Cluster expansion of a lattice gas on the strained honeycomb lattice: how to share the energy among clusters

The infinite strained honeycomb lattice has sites (0,0), (0,2), repeated with periods (1,3) and (−1,3), with metric R² = 4x² + y². Each site has an occupation n = 0 or 1, and H = Σ V nᵢnⱼ + Σ W nᵢnⱼnₖ − Σ μ nᵢ, counting each pair once, with couplings labelled by symmetry class. W₁ acts on every image of the triangle (1,−1), (0,0), (0,2) (2 per site). W₂ acts on every image of the triangle (1,−1), (0,0), (2,0) (1 per site).

class | R² | example | pairs per site
1 | 4 | (0,0) to (0,2) | 1/2
2 | 5 | (1,−1) to (0,0) | 1

Bound the ground-state energy per site, E₀, for (V₁, V₂, W₁, W₂, μ) = (5, 1, 2, 1, 10), (−6, 4, 1, −1, 3) and (20, −4, 3, 2, 31).

With spatial averages θ = ⟨n⟩, P = ⟨nᵢnⱼ⟩ and T = ⟨nᵢnⱼnₖ⟩, the energy per site is E = (1/2)V₁P₁ + V₂P₂ + 2W₁T₁ + W₂T₂ − μθ. If a cluster's energy ε averages to E over its symmetry images, then E₀ ≥ min ε. Equal shares divide each coefficient by the number of such terms in the cluster. Optimized shares, from a linear program, move weight between terms that are congruent under the lattice's symmetries. Consistent marginals also allow differences of congruent products that are not in H, which average to zero too. Every bound is checked exactly on all states. The clusters need not be nested, and a site's letter also stands for its value.

sites | cluster | terms in θ, P₁, P₂, T₁, T₂ | states up to symmetry
4 | a (−1,−1), b (1,−1), c (0,0), d (0,2) | 4, 1, 2, 2, 1 | 12
6 | a (1,−1), b (0,0), c (2,0), d (0,2), e (2,2), f (1,3) | 6, 2, 4, 4, 2 | 24
8 | a (1,−3), b (1,−1), c (0,0), d (2,0), e (0,2), f (2,2), g (1,3), k (1,5) | 8, 4, 4, 8, 2 | 88
10 | a (−1,−1), b (1,−1), c (3,−1), d (0,0), e (2,0), f (0,2), g (2,2), k (−1,3), l (1,3), m (3,3) | 10, 2, 8, 8, 6 | 288
12 | a (0,−4), b (−1,−3), c (1,−3), d (−1,−1), e (1,−1), f (0,0), g (0,2), k (−1,3), l (1,3), m (−1,5), o (1,5), p (0,6) | 12, 5, 8, 12, 4 | 1120

The 4-site cluster can be checked by hand. The table below lists its states up to symmetry, with their sums of the terms in θ, P₁, P₂, T₁, T₂, and their energies.
For (5, 1, 2, 1, 10), equal shares for (θ, P₁, P₂, T₁, T₂) are (−5/2, 5/2, 1/2, 2, 1), which gives ε₁ ≥ −15/2. Adding −(3/5)d − (11/5)c + (7/5)(a + b), which averages to 0, gives ε₁′ ≥ −53/10.
For (−6, 4, 1, −1, 3), equal shares are (−3/4, −3, 2, 1, −1), which gives ε₂ ≥ −9/2. Adding (3/2)d − (3/4)(a + b), which averages to 0, gives ε₂′ ≥ −3.
For (20, −4, 3, 2, 31), equal shares are (−31/4, 10, −2, 3, 2), which gives ε₃ ≥ −101/4. Adding −7d − 5c + 6(a + b), which averages to 0, gives ε₃′ ≥ −73/4.

abcd | sums of its terms | 2ε₁ | 10ε₁′ | 4ε₂ | 4ε₂′ | 4ε₃ | 4ε₃′
0000 | 0, 0, 0, 0, 0 | 0 | 0 | 0 | 0 | 0 | 0
0001 | 1, 0, 0, 0, 0 | −5 | −31 | −3 | 3 | −31 | −59
0010 | 1, 0, 0, 0, 0 | −5 | −47 | −3 | −3 | −31 | −51
0011 | 2, 1, 0, 0, 0 | −5 | −53 | −18 | −12 | −22 | −70
0100 | 1, 0, 0, 0, 0 | −5 | −11 | −3 | −6 | −31 | −7
0101 | 2, 0, 0, 0, 0 | −10 | −42 | −6 | −3 | −62 | −66
0110 | 2, 0, 1, 0, 0 | −9 | −53 | 2 | −1 | −70 | −66
0111 | 3, 1, 1, 1, 0 | −5 | −39 | −9 | −6 | −49 | −73
1100 | 2, 0, 0, 0, 0 | −10 | −22 | −6 | −12 | −62 | −14
1101 | 3, 0, 0, 0, 0 | −15 | −53 | −9 | −9 | −93 | −73
1110 | 3, 0, 2, 0, 1 | −11 | −49 | 3 | −3 | −101 | −73
1111 | 4, 1, 2, 2, 1 | −3 | −15 | −4 | −4 | −68 | −68

For (5, 1, 2, 1, 10), take vacancies only where 6x + y ≡ 0, 3, 11, 14, 15, 23 mod 24 (16-site cell). Its moments (θ, P₁, P₂, T₁, T₂) are (5/8, 1/4, 1/4, 0, 1/8), so E₀ ≤ −21/4. The table gives a lowest state of each cluster under equal shares, and its lower bounds. Gaps, in brackets, are relative to the ordering energy (a uniformly random configuration’s energy minus this one’s), −7/2 + 21/4 = 7/4. An entry “same” repeats the bound to its left.

sites | lowest state | equal | optimized | marginals
4 | 1101 | −15/2 (129%) | −53/10 (2.9%) | same
6 | 101101 | −37/6 (52%) | −11/2 (14%) | same
8 | 10111101 | −25/4 (57%) | −53/10 (2.9%) | same
10 | 1110110111 | −43/6 (110%) | −53/10 (2.9%) | same
12 | 100110101101 | −67/12 (19%) | −53/10 (2.9%) | −21/4

So E₀ = −21/4. On 4 sites equal shares pick 1101, which, averaged over the cluster's symmetries, gives ⟨c⟩ = 0 but ⟨d⟩ = 1, although these are congruent. On 12 sites optimized shares still allow 011001100110 (1/5), 011110101101 (2/5) and 100110101101 (2/5), which give ⟨agk⟩ = 1/10 but ⟨abk⟩ = 1/5.

For (−6, 4, 1, −1, 3), take particles only where x ≡ 0 mod 2 (4-site cell). Its moments are (1/2, 1/2, 0, 0, 0), so E₀ ≤ −3. Gaps, in brackets, are relative to the ordering energy, −9/8 + 3 = 15/8. Consistent marginals gain nothing over optimized shares on these clusters.

sites | lowest state | equal | optimized
4 | 0011 | −9/2 (80%) | −3
6 | 011110 | −5 (107%) | −3
8 | 10111101 | −15/4 (40%) | −3
10 | 0001111000 | −21/5 (64%) | −3
12 | 011110011110 | −22/5 (75%) | −3

So E₀ = −3. On 4 sites equal shares pick 0011, which gives ⟨a⟩ = 0 but ⟨d⟩ = 1.

For (20, −4, 3, 2, 31), take vacancies only at (0,0), (2,2), with periods (2,6), (−2,6) (8-site cell). Its moments are (3/4, 1/2, 1/2, 1/4, 1/4), so E₀ ≤ −73/4. Gaps, in brackets, are relative to the ordering energy, −13 + 73/4 = 21/4. Consistent marginals gain nothing over optimized shares on these clusters.

sites | lowest state | equal | optimized
4 | 1110 | −101/4 (133%) | −73/4
6 | 101101 | −68/3 (84%) | −56/3 (7.9%)
8 | 11011011 | −75/4 (9.5%) | −73/4
10 | 1110110111 | −392/15 (150%) | −73/4
12 | 101101011111 | −79/4 (29%) | −73/4

So E₀ = −73/4.

The linear programs for the two largest clusters took 0.1 s on 10 sites and 0.4 s on 12 sites.